Sharing out the kinetic energy in H₅⁴⁺ as a piece of the face-centred cubic lattice

Nuclei 1–5, each of charge 1, are fixed at (0,1,1), (1,1,0), (2,0,2), (2,1,1) and (3,2,1), in units of 1.5/√2. An electron in ℝ³, at distances r₁, …, r₅ from them, has H = −½Δ − 1/r₁ − … − 1/r₅ in atomic units. How well do fragments of fewer than 5 nuclei bound its ground energy E from below?

Bounds are rounded outwards (lower ones down, upper ones up). Gaps, and the percentages of them closed, come from the printed bounds.

The point group is C₁, and no two sites are equivalent. The distances are
site | to 1 | to 2 | to 3 | to 4 | to 5
1 | 0 | 1.5 | 2.60 | 2.12 | 3.35
2 | 1.5 | 0 | 2.60 | 1.5 | 2.60
3 | 2.60 | 2.60 | 0 | 1.5 | 2.60
4 | 2.12 | 1.5 | 1.5 | 0 | 1.5
5 | 3.35 | 2.60 | 2.60 | 1.5 | 0

If H is an average of Hamiltonians with charges on fewer sites, E is at least the average of their ground energies, since H's ground state is a trial state for each of these fragments. Single atoms do best with charge 5 each and the weights 1/5, 1/5, 1/5, 1/5 and 1/5, which gives E ≥ −12.5. For more sites, a search with linear programs picks weights, and charges in steps of 0.5. Beyond pairs it skips some sets of sites, favouring the most spread out. Pairs are certified in spheroidal coordinates, larger fragments by Birman–Schwinger.

With nearest-neighbour pairs:
−½Δ − 3/r₁ − 3/r₂ (sites 1.5 apart) ≥ −6.806, weight 1/3
−½Δ − 3/r₃ − 1.5/r₄ (sites 1.5 apart) ≥ −5.518, weight 1/3
−½Δ − 1.5/r₄ − 3/r₅ (sites 1.5 apart) ≥ −5.518, weight 1/3
The charges add up: (1/3)(3) = 1 on {1}; (1/3)(3) = 1 on {2}; (1/3)(3) = 1 on {3}; (1/3)(1.5) + (1/3)(1.5) = 1 on {4}; (1/3)(3) = 1 on {5}. So E ≥ −(1/3)(6.806) − (1/3)(5.518) − (1/3)(5.518) ≥ −5.948.

With all pairs:
−½Δ − 2.5/r₁ − 2.5/r₄ (sites 2.12 apart) ≥ −4.428, weight 2/5
−½Δ − 2.5/r₂ − 2.5/r₃ (sites 2.60 apart) ≥ −4.139, weight 1/5
−½Δ − 2.5/r₂ − 2.5/r₅ (sites 2.60 apart) ≥ −4.139, weight 1/5
−½Δ − 2.5/r₃ − 2.5/r₅ (sites 2.60 apart) ≥ −4.139, weight 1/5
The charges add up: (2/5)(2.5) = 1 on {1}; (1/5)(2.5) + (1/5)(2.5) = 1 on {2}; (1/5)(2.5) + (1/5)(2.5) = 1 on {3}; (2/5)(2.5) = 1 on {4}; (1/5)(2.5) + (1/5)(2.5) = 1 on {5}. So E ≥ −(2/5)(4.428) − (1/5)(4.139) − (1/5)(4.139) − (1/5)(4.139) ≥ −4.255.

With triples:
−½Δ − 1.5/r₁ − 1.5/r₂ − 2/r₃ (sites 1.5, 2.60, 2.60 apart) ≥ −3.272, weight 3/35
−½Δ − 1.5/r₁ − 1.5/r₂ − 2/r₅ (sites 1.5, 3.35, 2.60 apart) ≥ −3.129, weight 1/35
−½Δ − 2/r₁ − 1.5/r₄ − 1.5/r₅ (sites 2.12, 3.35, 1.5 apart) ≥ −3.293, weight 29/70
−½Δ − 1.5/r₂ − 1.5/r₃ − 1/r₄ (sites 2.60, 1.5, 1.5 apart) ≥ −2.665, weight 1/70
−½Δ − 2/r₂ − 2/r₃ − 1.5/r₄ ≥ −4.157, weight 17/70
−½Δ − 1.5/r₂ − 1.5/r₃ − 1.5/r₅ (sites 2.60, 2.60, 2.60 apart) ≥ −2.513, weight 3/14
The charges add up: (3/35)(1.5) + (1/35)(1.5) + (29/70)(2) = 1 on {1}; (3/35)(1.5) + (1/35)(1.5) + (1/70)(1.5) + (17/70)(2) + (3/14)(1.5) = 1 on {2}; (3/35)(2) + (1/70)(1.5) + (17/70)(2) + (3/14)(1.5) = 1 on {3}; (29/70)(1.5) + (1/70)(1) + (17/70)(1.5) = 1 on {4}; (1/35)(2) + (29/70)(1.5) + (3/14)(1.5) = 1 on {5}. So E ≥ −(3/35)(3.272) − (1/35)(3.129) − (29/70)(3.293) − (1/70)(2.665) − (17/70)(4.157) − (3/14)(2.513) ≥ −3.321.

With quadruples:
−½Δ − 1/r₁ − 1.5/r₂ − 1.5/r₃ − 1.5/r₅ (sites 1.5, 2.60, 3.35, 2.60, 2.60, 2.60 apart) ≥ −3.087, weight 9/50
−½Δ − 1.5/r₁ − 1/r₂ − 1.5/r₄ − 1/r₅ (sites 1.5, 2.12, 3.35, 1.5, 2.60, 1.5 apart) ≥ −3.306, weight 7/25
−½Δ − 1.5/r₁ − 1/r₃ − 1/r₄ − 1/r₅ (sites 2.60, 2.12, 3.35, 1.5, 2.60, 1.5 apart) ≥ −2.564, weight 4/25
−½Δ − 2/r₁ − 1.5/r₃ − 1.5/r₄ − 1/r₅ ≥ −3.892, weight 2/25
−½Δ − 1.5/r₂ − 1.5/r₃ − 1/r₄ − 0.5/r₅ (sites 2.60, 1.5, 2.60, 1.5, 2.60, 1.5 apart) ≥ −2.909, weight 9/50
−½Δ − 1.5/r₂ − 1.5/r₃ − 1/r₄ − 1/r₅ ≥ −3.172, weight 3/25
The charges add up: (9/50)(1) + (7/25)(1.5) + (4/25)(1.5) + (2/25)(2) = 1 on {1}; (9/50)(1.5) + (7/25)(1) + (9/50)(1.5) + (3/25)(1.5) = 1 on {2}; (9/50)(1.5) + (4/25)(1) + (2/25)(1.5) + (9/50)(1.5) + (3/25)(1.5) = 1 on {3}; (7/25)(1.5) + (4/25)(1) + (2/25)(1.5) + (9/50)(1) + (3/25)(1) = 1 on {4}; (9/50)(1.5) + (7/25)(1) + (4/25)(1) + (2/25)(1) + (9/50)(0.5) + (3/25)(1) = 1 on {5}. So E ≥ −(9/50)(3.087) − (7/25)(3.306) − (4/25)(2.564) − (2/25)(3.892) − (9/50)(2.909) − (3/25)(3.172) ≥ −3.108.

All 5 nuclei together, with 8 Sturmian shells each, give −2.941 ≤ E ≤ −2.929 in 0.9 s. Gaps are measured from −2.929.
fragments | site sets tried | lower | gap/(−E) | previous gap closed | added time
atoms | 5 | −12.5 | 327% | – | –
nearest-neighbour pairs | 4 | −5.948 | 103% | 68% | 0.2 s
all pairs | 10 | −4.255 | 45% | 56% | 0.1 s
triples | 7 | −3.321 | 13% | 70% | 17 s
quadruples | 4 | −3.108 | 6.1% | 54% | 23 s

By weight, the chosen pairs are 2.41 apart, against 2.19 over all 10 pairs. Searching again without one pair takes −4.255 to −4.431 for {1,4}, −4.394 for {2,3}, −4.343 for {2,5} and −4.343 for {3,5}. The pair bound lets each fragment choose its own state, with these uncertified moments:
state | ⟨−½Δ⟩ | ⟨1/r⟩ at 1 | ⟨1/r⟩ at 2 | ⟨1/r⟩ at 3 | ⟨1/r⟩ at 4 | ⟨1/r⟩ at 5
{1,4}, charges 2.5, 2.5 | 2.79 | 1.44 | – | – | 1.44 | –
{2,3}, charges 2.5, 2.5 | 2.92 | – | 1.41 | 1.41 | – | –
{2,5}, charges 2.5, 2.5 | 2.92 | – | 1.41 | – | – | 1.41
{3,5}, charges 2.5, 2.5 | 2.92 | – | – | 1.41 | – | 1.41
all 5 | 0.83 | 0.594 | 0.815 | 0.635 | 1.14 | 0.578
On average they pay 2.87 of kinetic energy for 7.13 of attraction, where the real state pays 0.83 for 3.8.

The nuclei repel by at least 4.975, so the −4.255 from all pairs, unlike the atoms' bound, puts this geometry above −0.5, the energy of hydrogen and 4 distant bare nuclei.